Exactly solvable pieces for the spin-1/2 Heisenberg model on the trellis lattice with the diagonals of its squares, J = (1, 1, 1, 1)

Spins 1/2 sit on the infinite trellis lattice with the diagonals of its squares. Its 2D cell has two sites (A1, A2), and A1(1,0) is A1 shifted by (1,0) cells. Each cell's seven bonds form four symmetry classes:
class 1, J₁ = 1: A1–A1(1,0), A2–A2(1,0) (making chains)
class 2, J₂ = 1: A1–A2(0,−1), A1–A2(1,−1) (making chains)
class 3, J₃ = 1: A1–A2 (making dimers)
class 4, J₄ = 1: A1–A2(1,0), A1–A2(−1,0) (diagonals, making chains)
H = Σ J Sᵢ·Sⱼ counts each bond once, with ħ = 1. Bound the ground-state energy per site, e.

Decimal bounds are rounded outwards (lower ones down, upper ones up). Gaps and percentages come from the printed numbers.

Let cₖ be the mean of ⟨S·S⟩ over class k. The classes have 1, 1, 1/2 and 1 bonds per site, so e = c₁ + c₂ + (1/2)c₃ + c₄. An operator inequality on a small piece, averaged over its symmetry copies, constrains c₁, c₂, c₃ and c₄ in any state. Minimizing e under such constraints gives a lower bound. A piece's sites are numbered as listed, and a sum of spins shares its letter with its quantum number.

Single bonds allow −3/4 ≤ c₁, c₂, c₃, c₄ ≤ 1/4, so e ≥ −21/8, with the optimum c = (−3/4, −3/4, −3/4, −3/4).

Stars.
(a) On the seven-arm star {A1, A2, A1(1,0), A1(−1,0), A2(1,0), A2(−1,0), A2(0,−1), A2(1,−1)}, K = S₂+…+S₈ and T = S₁+K give S₁·K = (1/2)T(T+1) − (1/2)K(K+1) − 3/8, with minimum −9/4 at (K, T) = (7/2, 3) (next −7/4 at (5/2, 2), then −5/4 at (3/2, 1)). Its bonds 1–3, 1–4 (class 1), 1–7, 1–8 (class 2), 1–2 (class 3) and 1–5, 1–6 (class 4) give 2c₁ + 2c₂ + c₃ + 2c₄ ≥ −9/4, which the last optimum's −21/4 violates.
By (a), e = (1/2)(2c₁ + 2c₂ + c₃ + 2c₄) ≥ −9/8, now at c = (−1/4, −1/2, −1/4, −1/4).

Simplices.
(b) On the triangle {A1, A1(−1,0), A2(0,−1)}, T = S₁+S₂+S₃ gives S₁·S₂ + S₁·S₃ + S₂·S₃ = (1/2)T(T+1) − 9/8, with minimum −3/4 at T = 1/2 (next 3/4 at 3/2). Its bonds 1–2 (class 1) and 1–3, 2–3 (class 2) give c₁ + 2c₂ ≥ −3/4, which the last optimum's −5/4 violates.
(c) The triangle {A1, A2, A2(1,0)} has the levels of (b). Its bonds 2–3 (class 1), 1–2 (class 3) and 1–3 (class 4) give c₁ + c₃ + c₄ ≥ −3/4, which the last optimum's −3/4 just meets.
The new optimum also rests on a piece of an earlier kind.
(d) On the two-arm star {A1, A2(1,0), A2(−1,0)}, K = S₂+S₃ and T = S₁+K give S₁·K = (1/2)T(T+1) − (1/2)K(K+1) − 3/8, with minimum −1 at (K, T) = (1, 1/2) (next 0 at (0, 1/2), then 1/2 at (1, 3/2)). Its two bonds of class 4 give 2c₄ ≥ −1, which the last optimum's −1/2 satisfies.
By (d), (b) and (c), e = (1/4)(2c₄) + (1/2)(c₁ + 2c₂) + (1/2)(c₁ + c₃ + c₄) ≥ −1/4 − 3/8 − 3/8 = −1, now at c = (−1/4, −1/4, 0, −1/2).

Complete multipartite pieces gain nothing, as c = (−1/4, −1/4, 0, −1/2) still satisfies all 6 inequalities kept for these pieces, which aren't listed here.

Pieces with weighted inner bonds.
(e) On the 6-site piece {A1, A2(0,−1), A2(1,−1), A2, A2(1,0), A2(−1,0)}, K = S₂+S₃, L = S₅+S₆, M = S₄+L, N = K+M and T = S₁+N give 6S₁·N + 2S₄·L + 3S₂·S₃ = 3T(T+1) − 3N(N+1) + M(M+1) − L(L+1) + (3/2)K(K+1) − 21/4, with minimum −35/4 at (K, L, M, N, T) = (0, 1, 1/2, 1/2, 0), (0, 1, 3/2, 3/2, 1), (1, 1, 1/2, 3/2, 1) and (1, 1, 3/2, 5/2, 2) (next −27/4 at (0, 0, 1/2, 1/2, 0) and (1, 0, 1/2, 3/2, 1)). Its bonds 2–3, 4–5, 4–6 (class 1), 1–2, 1–3 (class 2), 1–4 (class 3) and 1–5, 1–6 (class 4), counted with their weights, give 7c₁ + 12c₂ + 6c₃ + 12c₄ ≥ −35/4, which the last optimum's −43/4 violates.
(f) On the three-triangle windmill {A1, A1(1,0), A2(1,0), A1(−1,0), A2(−1,0), A2(0,−1), A2(1,−1)}, K = S₂+S₃, L = S₄+S₅, M = S₆+S₇, N = K+L+M and T = S₁+N give 2S₁·N + S₆·S₇ + S₄·S₅ + S₂·S₃ = T(T+1) − N(N+1) + (1/2)M(M+1) + (1/2)L(L+1) + (1/2)K(K+1) − 3, with minimum −13/4 at (K, L, M, N, T) = (0, 0, 1, 1, 1/2), (0, 1, 1, 2, 3/2) and (1, 1, 1, 3, 5/2) (next −9/4), up to swapping like groups of sites. Its bonds 1–2, 1–4, 6–7 (class 1), 1–6, 1–7 (class 2), 2–3, 4–5 (class 3) and 1–3, 1–5 (class 4), counted with their weights, give 5c₁ + 4c₂ + 2c₃ + 4c₄ ≥ −13/4, which the last optimum's −17/4 violates.
By (e) and (f), e = (1/32)(7c₁ + 12c₂ + 6c₃ + 12c₄) + (5/32)(5c₁ + 4c₂ + 2c₃ + 4c₄) ≥ −35/128 − 65/128 = −25/32, now at c = (−1/8, −11/48, −1/24, −13/32).

Trial states give upper bounds.
Point the spins in a plane, with A1 at 0°, A2 at 0°, and turn them by 165° and 255° per cell along the two axes. Then c₁ = (1/4)cos 165°, c₂ = (1/8)cos 90° + (1/8)cos 105°, c₃ = (1/4)cos 0° and c₄ = (1/4)cos 165°, so e ≤ −0.3903.
Put A2 down and A1 up in every cell. Then 0 of 2, 2 of 2, 1 of 1 and 2 of 2 bonds are antiparallel, so c = (1/4, −1/4, −1/4, −1/4) and e ≤ −3/8 = −0.375.
On each antiparallel bond, with i up and j down, now apply exp(−2iθ SˣᵢSʸⱼ), and write s = sin θ, u = cos θ. These gates commute, and a partner of spin S shortens a site's mean spin by u^(2S). Summing 2S over a site's partners gives m = 5. With g = uᵐ⁻¹, a gated bond's ⟨S·S⟩ is multiplied by gᵢgⱼ + s(gᵢ + gⱼ), and any other's by u^(2S) for each partner that its ends don't share:
  c₁ = (1/4)u⁴
  c₂ = −(1/4)u⁸ − (1/2)su⁴
  c₃ = −(1/4)u⁸ − (1/2)su⁴
  c₄ = −(1/4)u⁸ − (1/2)su⁴
At s = 0.25, c ≈ (0.21973, −0.30298, −0.30298, −0.30298) and e ≤ −0.5377.
Or isolate the braced square {A2, A2(1,0), A1, A1(0,1)}, repeated by (2,0) and (1,−1). Rotation-averaged ground states make all other bonds vanish. On {A2, A2(1,0), A1, A1(0,1)}, K = S₃+S₄ and T = S₁+S₂+K give S₁·S₂ + S₁·K + S₂·K = (1/2)T(T+1) − (1/2)K(K+1) − 3/4, with minimum −7/4 at (K, T) = (1, 0). So e ≤ (−7/4)/4 = −7/16 = −0.4375.

Each row keeps the pieces above it, except in the last column. Gaps run from the exact fractions above to the −0.5377 of the gated state, relative to its magnitude.
pieces added | inequalities kept for these pieces (the strongest for each left side) | e ≥ | gap | e ≥ from these and single bonds
single bonds | 8 | −2.6250 | 388% | −2.6250
stars | 36 | −1.1250 | 109% | −1.1250
simplices | 2 | −1.0000 | 86% | −1.1250
complete multipartite pieces | 6 | −1.0000 | 86% | −1.5000
pieces with weighted inner bonds | 196 | −0.7813 | 45% | −0.7813
The last column also rests on:
  2c₁ + 2c₂ ≥ −2, from equal weights on the square {A1, A2(0,−1), A1(−1,0), A2(1,−1)} (opposite corners first)
  2c₂ + 2c₃ + 2c₄ ≥ −5/2, from equal weights on the complete bipartite graph of 2 + 3 sites {A1, A1(1,0), A2, A2(1,0), A2(1,−1)}
  4c₁ + 4c₄ ≥ −3, from equal weights on the complete bipartite graph of 2 + 4 sites {A1, A2, A1(1,0), A1(−1,0), A2(1,0), A2(−1,0)}
  for simplices, e = (1/2)c₄ + (1/2)(c₁ + 2c₂) + (1/2)(c₁ + c₃ + c₄) ≥ −3/8 − 3/8 − 3/8 = −9/8
  for complete multipartite pieces, e = (1/4)(2c₁ + 2c₂) + (1/4)(2c₂ + 2c₃ + 2c₄) + (1/8)(4c₁ + 4c₄) ≥ −1/2 − 5/8 − 3/8 = −3/2
Of the inequalities kept in all rows together, 231 aren't printed above, as no bound in the table needs them.

So −0.7813 ≤ e ≤ −0.5377. The gated state leaves slack 1.1987 in (e) and 1.3189 in (f). Multiplied by 1/32 and 5/32, that is 15% and 85% of the gap of 0.2436. With e ≤ −0.5377, single bonds and the lettered inequalities force c₂ ≥ −0.500; c₄ ≥ −0.500.